Bounds on the magnetization curve of the spin-1 Heisenberg antiferromagnet on the pendant-spin square-octagon lattice, J = (1, 3/4, 1)

Spins 1 sit on the infinite square-octagon lattice with one extra site hanging from every site. Its 2D cell has eight sites (A1 to A4, B1 to B4), and A3(0,−1) is A3 shifted by (0,−1) cells. Each cell's ten bonds form three symmetry classes:
class 1, J₁ = 1: A1–A2, A1–A4, A2–A3, A3–A4 (making squares)
class 2, J₂ = 3/4: A1–A3(0,−1), A2–A4(−1,0) (making dimers)
class 3, J₃ = 1: A1–B1, A2–B2, A3–B3, A4–B4 (to the pendant sites, making dimers)
H = Σ J Sᵢ·Sⱼ − h Σ Sᶻᵢ counts each bond once, with ħ = 1. Bound the ground-state energy per site e at every h ≥ 0, and the field h* at which all spins become polarized.

Decimal bounds and ranges are rounded outwards (lower ends down, upper ends up). Gaps and the trial energy's size come from the rounded bounds.

Let c₁, c₂, c₃ be the mean of ⟨S·S⟩ over each class, and m that of ⟨Sᶻ⟩, which by site letter is m = (1/2)m(A) + (1/2)m(B). Then e = (1/2)c₁ + (3/16)c₂ + (1/2)c₃ − hm. A piece with total spin T has Tᶻ ≤ T, so any rising line under its levels, plotted against T, is an operator inequality in Tᶻ. Averaged over the piece's symmetry copies, it holds for these means in any state. S₁, S₂, … are a piece's spins as listed, and a sum of spins shares its letter with its quantum number.

The bond A1–A2 has levels −2, −1, 1 at T = 0, 1, 2, so c₁ ≥ max[−2, 2m(A) − 2, 4m(A) − 3].
The bond A1–A3(0,−1) likewise gives c₂ ≥ max[−2, 2m(A) − 2, 4m(A) − 3].
The bond A1–B1 likewise gives c₃ ≥ max[−2, m(A) + m(B) − 2, 2m(A) + 2m(B) − 3].
(a) On the three-arm star {A1, A2, A4, A3(0,−1)}, K = S₂+S₃+S₄ and T = S₁+K give S₁·K = (1/2)T(T+1) − (1/2)K(K+1) − 1. Its lowest level for each T is −2, −3, −4, −1, 3 at T = 0, 1, 2, 3, 4, and Tᶻ averages to 4m(A). So
  2c₁ + c₂ ≥ max[−4, 12m(A) − 10, 16m(A) − 13].
(b) On the square {A1, A3, A2, A4} (opposite corners first), K = S₁+S₂, L = S₃+S₄ and T = K+L give K·L = (1/2)T(T+1) − (1/2)L(L+1) − (1/2)K(K+1). Its lowest level for each T is −6, −5, −3, 0, 4 at T = 0, 1, 2, 3, 4, and Tᶻ averages to 4m(A). So
  4c₁ ≥ max[−6, 4m(A) − 6, 8m(A) − 7, 12m(A) − 9, 16m(A) − 12].
(c) The three-arm star {A1, A2, A4, B1} has the levels of (a), and Tᶻ averages to 3m(A) + m(B). So
  2c₁ + c₃ ≥ max[−4, 9m(A) + 3m(B) − 10, 12m(A) + 4m(B) − 13].
(d) On the two-arm star {A1, B1, A3(0,−1)}, K = S₂+S₃ and T = S₁+K give S₁·K = (1/2)T(T+1) − (1/2)K(K+1) − 1. Its lowest level for each T is −2, −3, −1, 2 at T = 0, 1, 2, 3, and Tᶻ averages to 2m(A) + m(B). So
  c₂ + c₃ ≥ max[−3, 4m(A) + 2m(B) − 5, 6m(A) + 3m(B) − 7].

Minimizing e under these, with c₁ ≤ 1, c₂ ≤ 1, c₃ ≤ 1, |m(A)| ≤ 1 and |m(B)| ≤ 1, gives a broken line:
h | optimal c₁, c₂, c₃ | optimal m(A), m(B) | e ≥
0 to 1/8 | −1, −1, −2 | 3/8, −3/8 | −27/16
1/8 to 7/8 | −5/4, −3/2, −3/2 | 1/4, 1/4 | −53/32 − (1/4)h
7/8 to 9/4 | −3/2, −1, −1 | 0, 1 | −23/16 − (1/2)h
9/4 to 19/4 | −5/4, −3/2, −1/2 | 1/4, 1 | −37/32 − (5/8)h
19/4 to 13/2 | −3/4, −1, 0 | 1/2, 1 | −9/16 − (3/4)h
13/2 to 15/2 | 0, 0, 1/2 | 3/4, 1 | 1/4 − (7/8)h
above 15/2 | 1, 1, 1 | 1, 1 | 19/16 − h
As e is concave in h, and its slope is at least −1, only the corners need proof, each by a positive combination of the inequalities. For example:
  h = 0: e = (1/16)c₃ + (1/4)(2c₁ + c₃) + (3/16)(c₂ + c₃) ≥ −1/8 − 1 − 9/16 = −27/16
  h = 9/4: e = (1/8)(−m(B)) + (1/2)(c₃ − 2m(A) − 2m(B)) + (3/16)(2c₁ + c₂) + (1/8)(c₁ − m(A)) ≥ −1/8 − 3/2 − 3/4 − 3/16 = −41/16
  h = 15/2: e = (11/4)(−m(B)) + (1/2)(c₁ − 4m(A)) + (3/16)(c₂ − 4m(A)) + (1/2)(c₃ − 2m(A) − 2m(B)) ≥ −11/4 − 3/2 − 9/16 − 3/2 = −101/16

Trial states give upper bounds. In the cone state the spins have azimuth 0° at A1, 180° at A2, 0° at A3, 180° at A4, 180° at B1, 0° at B2, 180° at B3, 0° at B4, advancing by 180° and 180° per cell along the axes, and one polar angle θ. So e ≤ −(19/16) sin²θ + (19/16) cos²θ − h cos θ, which is least at cos θ = (4/19)h, up to 1.
State 1 has each class-1 square at its lowest level with T = Tᶻ = 0, and the other spins up: c₁ = −3/2, c₂ = 0, c₃ = 0 and m = 1/2, so e ≤ −3/4 − (1/2)h.
State 2 has each class-1 square at its lowest level with T = Tᶻ = 2, shared equally by its sites, and the other spins up: c₁ = −3/4, c₂ = 1/4, c₃ = 1/2 and m = 3/4, so e ≤ −5/64 − (3/4)h.
State 3 has each class-1 square at its lowest level with T = Tᶻ = 3, shared equally by its sites, and the other spins up: c₁ = 0, c₂ = 9/16, c₃ = 3/4 and m = 7/8, so e ≤ 123/256 − (7/8)h.
State 4 has all spins up: c₁ = 1, c₂ = 1, c₃ = 1 and m = 1, so e ≤ 19/16 − h.

The pieces are added one at a time below. Gaps are relative to 1.187, the size of the trial energy at h = 0. The last column is what the inequalities allow once e is at most the trial energy, before that is rounded.
h | e ≥ from bonds | with (a) | with (b) | with (c) | with (d) | e ≤ | gap | m over its saturated value
0 | −2.375 | −2.000 | −1.938 | −1.875 | −1.688 | −1.187 (cone) | 42% | ≤ 0.62
2 | −2.875 | −2.500 | −2.438 | −2.438 | −2.438 | −1.750 (state 1) | 58% | 0.03 to 0.82
4 | −3.875 | −3.750 | −3.657 | −3.657 | −3.657 | −3.078 (state 2) | 49% | 0.38 to 0.93
6 | −5.188 | −5.188 | −5.063 | −5.063 | −5.063 | −4.812 (state 4) | 21% | 0.60 to 1.00

Above h = 15/2 the lower bound equals the polarized state's energy, so h* ≤ 15/2. The cone is lower than that state up to h = 19/4. Small tilts εu, with u = −6, 6, −6, 6, 1, −1, 1, −1 on A1, A2, A3, A4, B1, B2, B3, B4 and reversed with each step along the first or second axis, do better. As Σ(uᵢ − uⱼ)² is 576, 288 and 196 by class, they change a cell's energy by ε²/2 times hΣSᵢuᵢ² − ΣJSᵢSⱼ(uᵢ − uⱼ)² = 148h − 988, which is negative for h < 247/37. So 6.675 ≤ h* ≤ 7.500.